A two-dimensional electron and a repulsive charge in a magnetic field: moment bounds

In effective atomic units H = ½(p + A)² + 1/r in the continuum plane, with A_φ = ½r and no spin. Enclose E, the lowest level that goes as e^(imφ) with m = −2.

Bounds are rounded outwards (lower ones down, upper ones up). Gaps and percentages come from the printed numbers.

The radial potential is 2/r² + 1/r − 1 + 0.125r². Without the charge, the lowest radial function is g = r² exp(−0.25r²), at 0.5. Write E = 0.5 − b. Then b < 0, and g as a trial gives b ≥ −0.470 > −0.5.

The true radial function ψ is positive, so μⱼ = ∫rʲgψ dr are moments of a positive measure. Testing the equation against rʲg gives (b + ½j)μⱼ₊₁ = −μⱼ + ½j(j + 4)μⱼ₋₁. From μ₀ = 1,
  μ₁ = −1/b
  μ₂ = (−μ₁ + (5/2)μ₀)/(b + 0.5) = (2 + 5b)/[b(1 + 2b)]
  μ₃ = (−μ₂ + 6μ₁)/(b + 1) = (−8 − 17b)/[b(1 + 2b)(1 + b)]
  μ₄ = (−μ₃ + (21/2)μ₂)/(b + 1.5) = (58 + 181b + 105b²)/[b(1 + 2b)(1 + b)(3 + 2b)]
  μ₅ = (−μ₄ + 16μ₃)/(b + 2) = (−442 − 1253b − 649b²)/[b(1 + 2b)(1 + b)(3 + 2b)(2 + b)]
  μ₆ = (−μ₅ + (45/2)μ₄)/(b + 2.5) = (6104 + 21406b + 18893b² + 4725b³)/[b(1 + 2b)(1 + b)(3 + 2b)(2 + b)(5 + 2b)]

So every Hankel determinant of the moments is positive. Each is cleared of positive factors here, and solved within the interval left so far.
  μ₀μ₂ − μ₁²: −1 + 5b² > 0, so b ≤ −0.44721.
  μ₁μ₃ − μ₂²: 4 + 9b − 11b² − 25b³ > 0, so b ≥ −0.45017.
  3×3, from μ₀ to μ₄: −14 − 5b + 266b² + 438b³ − 672b⁴ − 1734b⁵ − 800b⁶ > 0, so b ≤ −0.44939.
  3×3, from μ₁ to μ₅: 496 + 5006b + 15957b² + 8162b³ − 52980b⁴ − 109254b⁵ − 77630b⁶ − 18800b⁷ > 0, so b ≥ −0.44945.
  4×4, from μ₀ to μ₆: 20212 + 252204b + 1047173b² + 843716b³ − 6169972b⁴ − 19360584b⁵ − 14778032b⁶ + 28066520b⁷ + 76045408b⁸ + 78040944b⁹ + 42126972b¹⁰ + 11786400b¹¹ + 1344000b¹² > 0, so b ≤ −0.44942.

To illustrate, take b a little off the final result. At b = −0.453, μ₁ to μ₃ are 2.20751, 6.22329 and 12.8368, and the matrix from μ₁ has pivots 2.21 and −4.7. At b = −0.446, μ₁ to μ₂ are 2.24215 and 4.77495, and the matrix from μ₀ has pivots 1.00 and −0.25. So both are excluded.

Exact root isolation continues this, with abs(b) taken at the last upper bound:
last moment | degree in b | b ≥ | b ≤ | gap/abs(b) | seconds
μ₂ | 2 | −0.470 | −0.447 | 0.051 | <0.001
μ₃ | 3 | −0.4502 | −0.4472 | 0.0067 | 0.001
μ₄ | 6 | −0.45017 | −0.44939 | 0.0017 | 0.003
μ₅ | 7 | −0.449447 | −0.449395 | 1.2e-4 | 0.004
μ₆ | 12 | −0.449447 | −0.449428 | 4.2e-5 | 0.007
μ₇ | 14 | −0.4494298 | −0.4494280 | 4.0e-6 | 0.008
μ₈ | 20 | −0.44942972 | −0.44942909 | 1.4e-6 | 0.01
μ₉ | 22 | −0.449429169 | −0.449429096 | 1.6e-7 | 0.02
So 0.949429096 ≤ E ≤ 0.949429169. First-order theory gives b ≈ −√0.5·Γ(5/2)/Γ(3) ≈ −0.4700, which overstates the repulsion by 4.6%.